Moment hierarchy for the spin-1/2 Heisenberg model on the square-hexagon-dodecagon lattice with the diameters of its hexagons, J = (1, 0.3, 1, −0.5)

Spins 1/2 sit on the infinite square-hexagon-dodecagon lattice with the diameters of its hexagons. Its 2D cell has twelve sites (A1 to A12), and A8(0,1) is A8 shifted by (0,1) cells. Each cell's 24 bonds form four symmetry classes:
class 1, J₁ = 1: A1–A12, A2–A7, A3–A11, A4–A5, A6–A10, A8–A9 (making dimers)
class 2, J₂ = 0.3: A1–A8(0,1), A2–A4, A3–A6(1,0), A5–A7, A9–A12(0,−1), A10–A11(−1,0) (making dimers)
class 3, J₃ = 1: A1–A2, A3–A7, A4–A10, A5–A9, A6–A8, A11–A12 (making dimers)
class 4, J₄ = −0.5: A1–A3, A2–A11, A4–A8, A5–A6, A7–A12, A9–A10 (diameters, making dimers)
H = Σ J Sᵢ·Sⱼ counts each bond once, with ħ = 1. Bound the ground-state energy per site, e.

Bounds and proved ranges are rounded outwards (lower ends down, upper ends up), and a tiny safety margin can shift even round values. Gaps and percentages come from the printed numbers.

Let c₁, c₂, c₃, c₄ be the means of ⟨S·S⟩ over each class. Then e = 0.5 c₁ + 0.15 c₂ + 0.5 c₃ − 0.25 c₄. Adding angular momenta shows −c₄ ≥ −1/4 on a bond, c₁ + c₃ ≥ −1 on a two-arm star (A1, A2, A12) and c₁ + c₂ + c₃ ≥ −5/4 on a three-arm star (A1, A2, A12, A8(0,1)). Multiplying by 0.25, 0.35 and 0.15 and summing gives e ≥ −0.6000.

Any state bounds e from above. These repeat a unit along the given cell vectors, perhaps with commuting or disjoint gates on top, so that interval arithmetic can evaluate them on the infinite lattice.
optimized unit | repeated by | e ≤
twelve unentangled spins | (1,0) (0,1) | −0.225 + 10⁻⁶
twelve spins with 24 commuting gates exp(−iθSᶻSᶻ), one a bond, in local axes | (1,0) (0,1) | −0.4007
two 12-site clusters | (1,0) (1,−2) | −0.4188
one 12-site cluster joined by two 4-site gates | (1,0) (0,1) | −0.4213

The matrix ⟨P†Q⟩ over any list of operators is positive semidefinite in every state. A ground state averaged over symmetries keeps its energy, so entries can be equated under translations and 12 point operations, and many vanish or coincide by spin symmetries and time reversal. Optimizing over the remaining entries, or moments, is a semidefinite program, whose dual certificate is verified in interval arithmetic. The list is centred on A1, with 1 included, and reach is the sum of an operator's sites' distances from the centre, in bonds. For example, with A1, A12, A8(0,1) as sites 0 to 2, the matrix's real part, summed over components, includes
P \ Q | S₀ | S₁ | S₂ | iS₀×S₁ | iS₀×S₂
S₀ | 3/4 | c₁ | c₂ | −c₁ | −c₂
S₁ | c₁ | 3/4 | ⟨S₁·S₂⟩ | c₁ | 0
S₂ | c₂ | ⟨S₁·S₂⟩ | 3/4 | 0 | c₂
iS₀×S₁ | −c₁ | c₁ | 0 | 3/8 − (1/2)c₁ | (1/2)⟨S₁·S₂⟩
iS₀×S₂ | −c₂ | 0 | c₂ | (1/2)⟨S₁·S₂⟩ | 3/8 − (1/2)c₂

rung | operators added (how many) | moments | e ≥ | relative gap to −0.4213 | uncertified c₁, c₂, c₃, c₄ | seconds
1 | Sᵢ to reach 1 (5) | 8 | −0.6751 | 60% | −0.50, −0.75, −0.50, 0.25 | <0.1
2 | Sᵢ to reach 4 (36) | 86 | −0.6751 | 60% | −0.54, −0.75, −0.54, 0.09 | <0.1
3 | Sᵢ·Sⱼ on bonds to reach 3 (16) | 128 | −0.5209 | 24% | −0.49, −0.35, −0.52, −0.15 | <0.1
4 | Sᵢ×Sⱼ on bonds to reach 5 (32) | 344 | −0.4475 | 6.2% | −0.43, −0.29, −0.42, −0.10 | 0.1
5 | rank-2 SᵢSⱼ on bonds to reach 3 (16) | 344 | −0.4464 | 6.0% | −0.43, −0.29, −0.42, −0.10 | 0.1
6 | products of spins two steps apart to reach 2 (39) | 706 | −0.4371 | 3.8% | −0.44, −0.25, −0.42, −0.12 | 0.4
7 | three-spin products to reach 3 (72) | 1258 | −0.4299 | 2.0% | −0.45, −0.20, −0.42, −0.14 | 1
8 | Sᵢ to reach 5 (56); Sᵢ·Sⱼ on bonds to reach 5 (32); Sᵢ×Sⱼ on bonds to reach 9 (88); rank-2 SᵢSⱼ on bonds to reach 5 (32); products of spins two steps apart to reach 4 (117); three-spin products to reach 4 (100) | 4414 | −0.4279 | 1.6% | −0.45, −0.18, −0.42, −0.15 | 32
Rank 2 is the symmetric traceless part of the tensor product, and pairs two steps apart get all three products. Three-spin products live on connected triples, as Sᵢ(Sⱼ·Sₖ) and Sᵢ·(Sⱼ×Sₖ). The levels of a three-arm star require c₁ + c₂ + c₃ ≥ −1.25, but rungs 1, 2 and 3 have −1.75, −1.83 and −1.36. Rung 4 has −1.14.

Starting from rung 7's −0.4299, each group of operators is either dropped or extended by one shell, and the extensions' gains were used to choose rung 8:
operators | e ≥ if dropped | next reach (how many) | moments | e ≥ if extended
Sᵢ | −0.4321 | 5 (56) | 1767 | −0.4297
Sᵢ·Sⱼ on bonds | −0.4299 | 5 (32) | 1406 | −0.4298
Sᵢ×Sⱼ on bonds | −0.4334 | 7 (56) | 1720 | −0.4290
rank-2 SᵢSⱼ on bonds | −0.4299 | 5 (32) | 1406 | −0.4299
products of spins two steps apart | −0.4304 | 4 (117) | 1967 | −0.4292
three-spin products | −0.4371 | 4 (100) | 1746 | −0.4294
Dropping three-spin products costs most, 0.0072 or 84% of that rung's gap. Of the extensions that were run, that of Sᵢ×Sⱼ on bonds gains most, 0.0009 or 10% of that rung's gap. Adding Sᵢ·Sⱼ on bonds gained 0.1542 at first, but none of that is lost by dropping them now.

Rung 8 raises the −0.6000 worked out above to −0.4279, with a separate certificate that isn't printed. So −0.4279 ≤ e ≤ −0.4213, which is 0.1963 to 0.2029 below the unentangled state's −0.225. Diagonalizing 12 sites with periods (1,0) (0,1) gives an uncertified −0.4301, which the lower bound rules out for the infinite lattice. Minimizing and maximizing a mean under rung 7 and e ≤ −0.4213 bounds it too.
symmetry-averaged mean | rung 8, uncertified | best trial state | proved range
c₁ | −0.451 | −0.488 | −0.619 to −0.260
c₂ | −0.181 | −0.077 | −0.325 to −0.041
c₃ | −0.423 | −0.418 | not run
c₄ | −0.145 | −0.174 | −0.219 to −0.043
S·S on A1–A9(0,1) (2 steps) | 0.136 | not run | 0.026 to 0.213
S·S on A1–A7 (2 steps) | 0.164 | not run | 0.100 to 0.205
S·S on A1–A5 (3 steps) | −0.104 | not run | −0.220 to 0.013
S·S on A1–A10(1,0) (3 steps) | −0.096 | not run | not run
S·S on A1–A9 (4 steps) | 0.076 | not run | not run

At other values of J₃, rung 7 and a state with commuting gates, its repeating unit and angles chosen afresh for each row, give these bounds, beside the rung's uncertified means:
J₃ | e ≥ | e ≤ | relative gap | c₁ | c₂ | c₃ | c₄ | S·S on A1–A9(0,1)
0.25 | −0.3882 | −0.3749 | 3.5% | −0.72 | −0.15 | 0.04 | 0.05 | 0.12
0.5 | −0.3861 | −0.3749 | 3.0% | −0.72 | −0.16 | −0.01 | 0.01 | 0.13
0.75 | −0.3940 | −0.3749 | 5.1% | −0.66 | −0.19 | −0.15 | −0.08 | 0.15
1.25 | −0.4964 | −0.4696 | 5.7% | −0.25 | −0.12 | −0.62 | −0.13 | 0.08
1.5 | −0.5800 | −0.5624 | 3.1% | −0.14 | −0.06 | −0.70 | −0.10 | 0.03
2 | −0.7605 | −0.7499 | 1.4% | −0.07 | −0.04 | −0.73 | −0.06 | 0.01